Order of two Bloch levels at k = (1/2, 1/2, 0) in a body-centred tetragonal lattice with space group I4/mcm

A particle in the infinite continuum has H = −∇² + V, with

V = 2 C₁ + C₂
C₁ = cos 4z
C₂ = sin 2x sin y cos z − sin x sin 2y cos z

The coordinates are the phases bᵢ·r of the conventional cell's reciprocal basis, so ∇² = ∂x² + ∂y² + 0.25∂z², with energies in units of ħ²b₁²/2m. Reciprocal vectors G = (h, j, l) have integer entries with h + j + l even, and |G|² = h² + j² + 0.25l².

At Bloch vector k = (1/2, 1/2, 0), sector A is even under (x, y, z) → (−y, −x, z + π), (y, x, z + π) and (−y, −x, −z + π). Sector B is even under (y, x, z + π) and (x, y, −z), and odd under (−x, −y, −z). Bound their lowest levels, E_A and E_B, and Δ = E_B − E_A.

Bounds are rounded outwards (lower ones down, upper ones up), and each term in a sum's upper bound is rounded up. Percentages, and bounds on Δ for this V, come from the printed numbers.

Term by term V ≥ −(2×1 + 1×2) = −4, and subdividing the cell proves V ≥ v = −3.11.

Sector A has symmetrized waves of kinetic energy 0.5, 1.5, 2.5, …, of which five are needed.

function | kinetic energy t | mean square
f₁ = cos(x/2 + y/2) | 0.5 | 1/2
f₂ = cos(3x/2 + y/2) cos z − cos(x/2 + 3y/2) cos z | 2.75 | 1/2
f₃ = cos(x/2 + y/2) cos 4z | 4.5 | 1/4
f₄ = cos(5x/2 − y/2) cos z − cos(x/2 − 5y/2) cos z | 6.75 | 1/2
f₅ = cos(5x/2 + 3y/2) cos z − cos(3x/2 + 5y/2) cos z | 8.75 | 1/2

C₁f₁ = f₃
C₂f₁ = −(1/4) f₂ + (1/4) f₄ − (1/4) f₅
Vf₁ = −0.25 f₂ + 2 f₃ + 0.25 f₄ − 0.25 f₅

So f₁ has energy θ = 0.5, and squared couplings (after normalization) w₂ = 0.25² = 0.0625, w₃ = 2²/2 = 2, w₄ = 0.25² = 0.0625 and w₅ = 0.25² = 0.0625. Orthogonal to f₁, H ≥ t + v ≥ 1.5 − 3.11 = −1.61. By the Schur complement, any E below −1.61 with Σ w/(t + v − E) ≤ θ − E is a lower bound. At E = −1.62 the sum is 0.0625/1.26 + 2/3.01 + 0.0625/5.26 + 0.0625/7.26 ≤ 0.050 + 0.665 + 0.012 + 0.009 = 0.736, and θ − E = 2.12, so E_A ≥ −1.62. Temple's inequality gives nothing from f₁, since −1.61, the bound on the sector's second level, doesn't exceed θ. V averages 0 in f₃, so f₁ + u f₃ has energy (0.5 + 2 u + 2.25 u²)/(1 + 0.5 u²), and u = −0.45 gives E_A ≤ 0.06.

Sector B starts at t = 0.5, 0.75, 1.5, …, of which six are needed.

function | t | mean square
g₁ = sin(x/2 + y/2) | 0.5 | 1/2
g₂ = sin(3x/2 + y/2) cos z − sin(x/2 + 3y/2) cos z | 2.75 | 1/2
g₃ = sin(x/2 + y/2) cos 4z | 4.5 | 1/4
g₄ = sin(3x/2 − 3y/2) cos z | 4.75 | 1/4
g₅ = sin(5x/2 − y/2) cos z + sin(x/2 − 5y/2) cos z | 6.75 | 1/2
g₆ = sin(5x/2 + 3y/2) cos z − sin(3x/2 + 5y/2) cos z | 8.75 | 1/2

C₁g₁ = g₃
C₂g₁ = (1/4) g₂ − (1/2) g₄ + (1/4) g₅ − (1/4) g₆
Vg₁ = 0.25 g₂ + 2 g₃ − 0.5 g₄ + 0.25 g₅ − 0.25 g₆

Here θ = 0.5, and w₂ = 0.25² = 0.0625, w₃ = 2²/2 = 2, w₄ = 0.5²/2 = 0.125, w₅ = 0.25² = 0.0625 and w₆ = 0.25² = 0.0625. E must stay below 0.75 − 3.11 = −2.36. At E = −2.37 the sum is 0.0625/2.01 + 2/3.76 + 0.125/4.01 + 0.0625/6.01 + 0.0625/8.01 ≤ 0.032 + 0.532 + 0.032 + 0.011 + 0.008 = 0.615, and θ − E = 2.87, so E_B ≥ −2.37. Temple fails, as −2.36 ≤ θ. V averages 0 in g₃, so g₁ + u g₃ has energy (0.5 + 2 u + 2.25 u²)/(1 + 0.5 u²), and u = −0.45 gives E_B ≤ 0.06.

So far −2.43 ≤ Δ ≤ 1.68, which leaves the order open. Now let P project on a sector's n functions of least kinetic energy, listed above or not. Ritz's upper bound ignores the rest. Schur's lower bound keeps the couplings to them, but lowers V to −3.11 among them. Aronszajn's lowers W = V + 3.11 ≥ 0 to WP(PWP)⁻¹PW, and also bounds the second level, which Temple's inequality needs.

sector | n | Ritz (upper) | Schur | Aronszajn | Temple | (upper − best lower)/splitting | time
A | 1 | 0.50 | −1.62 | −1.62 | no bound | 7547% | 5 ms
A | 3 | 0.50 | −0.71 | −0.52 | no bound | 3631% | 5 ms
A | 7 | 0.030 | −0.029 | −0.020 | −0.187 | 178% | 4 ms
A | 18 | 0.0050 | −0.0048 | −0.0043 | −0.0625 | 33% | 4 ms
A | 41 | −0.00268 | −0.00280 | −0.00280 | −0.00391 | 0.43% | 6 ms
A | 92 | −0.002771 | −0.002783 | −0.002782 | −0.002979 | 0.039% | 20 ms
A | 205 | −0.00278121 | −0.00278123 | −0.00278123 | −0.00278138 | 7.1×10⁻⁵% | 81 ms
B | 1 | 0.50 | −2.37 | −2.37 | no bound | 1.0×10⁴% | 5 ms
B | 3 | 0.50 | −1.09 | −0.79 | no bound | 4592% | 6 ms
B | 7 | 0.31 | −0.61 | −0.40 | no bound | 2528% | 6 ms
B | 17 | −0.010 | −0.039 | −0.037 | −2.100 | 96% | 7 ms
B | 39 | −0.0246 | −0.0323 | −0.0320 | −0.8096 | 26% | 11 ms
B | 88 | −0.030849 | −0.030873 | −0.030873 | −0.035661 | 0.085% | 26 ms
B | 198 | −0.03087053 | −0.03087058 | −0.03087058 | −0.03088255 | 0.00018% | 0.1 s

Hence −0.02808937 ≤ Δ ≤ −0.02808930, and B is lower. Among all the levels at this k (uncertified), E_A is band 2 and E_B is band 1.

First-order perturbation theory gives Δ = 0, missing the splitting. Second order gives 0.5 − 0.0625/2.25 − 2/4 − 0.0625/6.25 − 0.0625/8.25 ≈ −0.0454 for A, which is provably too low, by about 152% of |Δ|. For B it gives 0.5 − 0.0625/2.25 − 2/4 − 0.125/4.25 − 0.0625/6.25 − 0.0625/8.25 ≈ −0.0748, which is provably too low, by about 156% of |Δ|.

By Hellmann–Feynman, ⟨C⟩ is a level's slope in that term's amplitude. Every term has mean 0 in f₁ and g₁. The means in the converged states are uncertified, and the last column is proved.

term | mean in state A | in state B | Δ without the term
C₁ | −0.42 | −0.42 | [−0.0289, −0.0288]
C₂ | −0.10 | −0.15 | [−0.000001, 0.000001]